Contact forces on a line: energy bounds for AAAABC with masses 6 : 1 : 1

Particles on a continuous line, at zero total momentum, have H = Σpᵢ²/2mᵢ − Σgᵢⱼ δ(xᵢ − xⱼ), with ħ = 1, masses m_A = 6, m_B = 1 and m_C = 1, and couplings g_AA = 0, g_AB = 2, g_AC = 1 and g_BC = −1. Like particles are bosons. Bound the bottom E of the spectrum of AAAABC, and test its stability.

Bounds given as decimals are rounded outwards (lower ones down, upper ones up), and decimal values of ε down. Percentages come from the printed numbers.

Pairs. If the kinetic energy is shared out as Σaᵢⱼpᵢⱼ², with pᵢⱼ conjugate to xᵢ − xⱼ, each attractive pair contributes at least −g²/4a. With μ the reduced mass, the naive a = 1/(10μ) drops the pairs' overall motion, and Hall and Post's a = (mᵢ + mⱼ)/(2μΣm) does not. Their optimized version also mixes spectators' momenta into each pᵢⱼ (particles are numbered alphabetically). Percentages are gaps to the best upper bound, relative to its size.
The attractive pairs AB and AC get a = (7/60, 7/60) and E ≥ 4 × (−60/7) + 4 × (−15/7) = −300/7 (229%), or a = (49/312, 49/312) and E ≥ 4 × (−312/49) + 4 × (−78/49) = −1560/49 (145%). With p₁₅ = (p₁ − p₅)/2 + (7/232)(p₂ + p₃ + p₄) + (15/116)p₆ and p₁₆ = (p₁ − p₆)/2 + (93/404)(p₂ + p₃ + p₄) + (29/101)p₅, the shares can be a = (0.3101, 0.2038), rounded down, and E ≥ −17.81 (37%).

Orderings. Cut space into the orderings of the particles, and split each contact's g into shares y and y′ for the two orderings that meet there. In one ordering, give the particles numbers u that step up by y from left to right. Completing the squares |∂ᵢΨ + 2mᵢuᵢΨ|², with Σmu shifted to 0, absorbs those shares and leaves the energy ε = −2[Σmu² − (Σmu)²/Σm], so E ≥ min ε. One choice is y = g/2. Another is Barta's, 2mᵢuᵢ = −∂ᵢ ln ψ for ψ = exp(−Σκᵢⱼ|xᵢ − xⱼ|) with κ = μg, and then ε is ψ's local energy. Mirror images are counted together.
Here κ = 0 (AA), 12/7 (AB), 6/7 (AC) and −1/2 (BC).
ordering | ε for y = g/2 | 2mu from ψ | its ε
AAAABC | −121/52 | −18/7, −18/7, −18/7, −18/7, 103/14, 41/14 | −33.56
AAAACB | −25/52 | −18/7, −18/7, −18/7, −18/7, 55/14, 89/14 | −30.13
AAABAC | −2289/52 | −18/7, −18/7, −18/7, 55/14, 6/7, 41/14 | −13.72
AAABCA | −529/52 | −18/7, −18/7, −18/7, 55/14, 17/14, 18/7 | −10.66
AAACAB | −777/52 | −18/7, −18/7, −18/7, 31/14, −6/7, 89/14 | −24.38
AAACBA | −37/4 | −18/7, −18/7, −18/7, 31/14, 41/14, 18/7 | −8.95
AABAAC | −2721/52 | −18/7, −18/7, 1/2, 6/7, 6/7, 41/14 | −5.64
AABACA | −4377/52 | −18/7, −18/7, 1/2, 6/7, 17/14, 18/7 | −2.58
AABCAA | −649/52 | −18/7, −18/7, 1/2, −1/2, 18/7, 18/7 | −2.46
AACAAB | −849/52 | −18/7, −18/7, 1/2, −6/7, −6/7, 89/14 | −21.56
AACABA | −3873/52 | −18/7, −18/7, 1/2, −6/7, 41/14, 18/7 | −6.13
ABAAAC | −2001/52 | −18/7, −41/14, 6/7, 6/7, 6/7, 41/14 | −9.32
ABAACA | −237/4 | −18/7, −41/14, 6/7, 6/7, 17/14, 18/7 | −25/4
ACAAAB | −633/52 | −18/7, −17/14, −6/7, −6/7, −6/7, 89/14 | −607/28
BAAAAC | −129/52 | −89/14, 6/7, 6/7, 6/7, 6/7, 41/14 | −24.74
Halving is limited by AABACA, where u = (0, 0, 1, 2, 5/2, 3) and E ≥ −2[341/4 − (67/2)²/26] = −4377/52 (547%). Barta's choice is limited by AAAABC, and gives E ≥ −33.56 (158%).

Best shares. Maximizing min ε, with y + y′ ≥ g at each contact, is a convex problem, whose solution is rounded here. The last column compares its multipliers with the orderings' probabilities in the best one-term trial state, each rounded so that they add up to 1.
ordering | y | ε | probability
AAAABC | 0, 0, 0, 2.65, −1.76 | −14.67 | 0.141 / 0.074
AAAACB | 0, 0, 0, 1.57, 0.76 | −14.62 | 0.048 / 0.037
AAABAC | 0, 0, 1.57, −0.65, 0.74 | −14.71 | 0.095 / 0.096
AAABCA | 0, 0, 1.99, −1.29, 0.26 | −14.47 | 0.033 / 0.045
AAACAB | 0, 0, 1.01, −0.57, 2.14 | −14.70 | 0.049 / 0.040
AAACBA | 0, 0, 1, 0.29, −0.14 | −14.71 | 0.024 / 0.038
AABAAC | 0, 0.51, 0.43, 0, 0.97 | −14.59 | 0.091 / 0.112
AABACA | 0, 0.8, 0.01, 0.4, 0.03 | −14.79 | 0.030 / 0.053
AABCAA | 0, 0.99, −0.5, 0.6, 0 | −14.65 | 0.023 / 0.040
AACAAB | 0, 0.49, −0.01, 0, 2.24 | −14.62 | 0.053 / 0.046
AACABA | 0, 0.47, 0, 1.01, −0.24 | −14.46 | 0.027 / 0.044
ABAAAC | −0.53, 1.49, 0, 0, 1.03 | −14.65 | 0.103 / 0.124
ABAACA | −0.35, 1.2, 0, 0.53, −0.03 | −14.53 | 0.036 / 0.058
ACAAAB | 0.01, 0.51, 0, 0, 2.35 | −14.69 | 0.067 / 0.062
BAAAAC | 2.53, 0, 0, 0, 0.99 | −14.58 | 0.180 / 0.131
So E ≥ −14.79, and with six decimals in y, E ≥ −14.63 (12%, 0.1 s).

Upper bounds. The state exp(−Σ c × gap between neighbours) is continuous if each rate c depends only on the two groups that the gap separates, and an ordering then has weight Π1/c, as does its mirror image.
Barta's ψ has c = 18/7 (A|AAABC), 89/14 (B|AAAAC), 41/14 (C|AAAAB), 36/7 (AA|AABC), 11/2 (AB|AAAC), 53/14 (AC|AAAB), 72/7 (BC|AAAA), 54/7 (AAA|ABC) and 65/14 (AAB|AAC), and the weighted mean of its unrounded ε gives E ≤ −9.96. Rates (5.3, 5, 2.5, 8.4, 7.6, 6.3, 8.2, 9.3, 8) give −12.73, and a sum of six such terms gives −13.01 (12 s).

Result. The same method bounds the fragments, whose energies are the break-up thresholds. For the whole cluster, −14.63 ≤ E ≤ −13.01. The thresholds obey E(AAAAB) ≥ −12.00, E(AAABC) ≥ −9.45, E(AAAB) + E(AC) ≥ −8.45 and E(AAC) + E(AAB) ≥ −5.66, and the rest are no lower than the last, so AAAABC is stable by at least 1.0.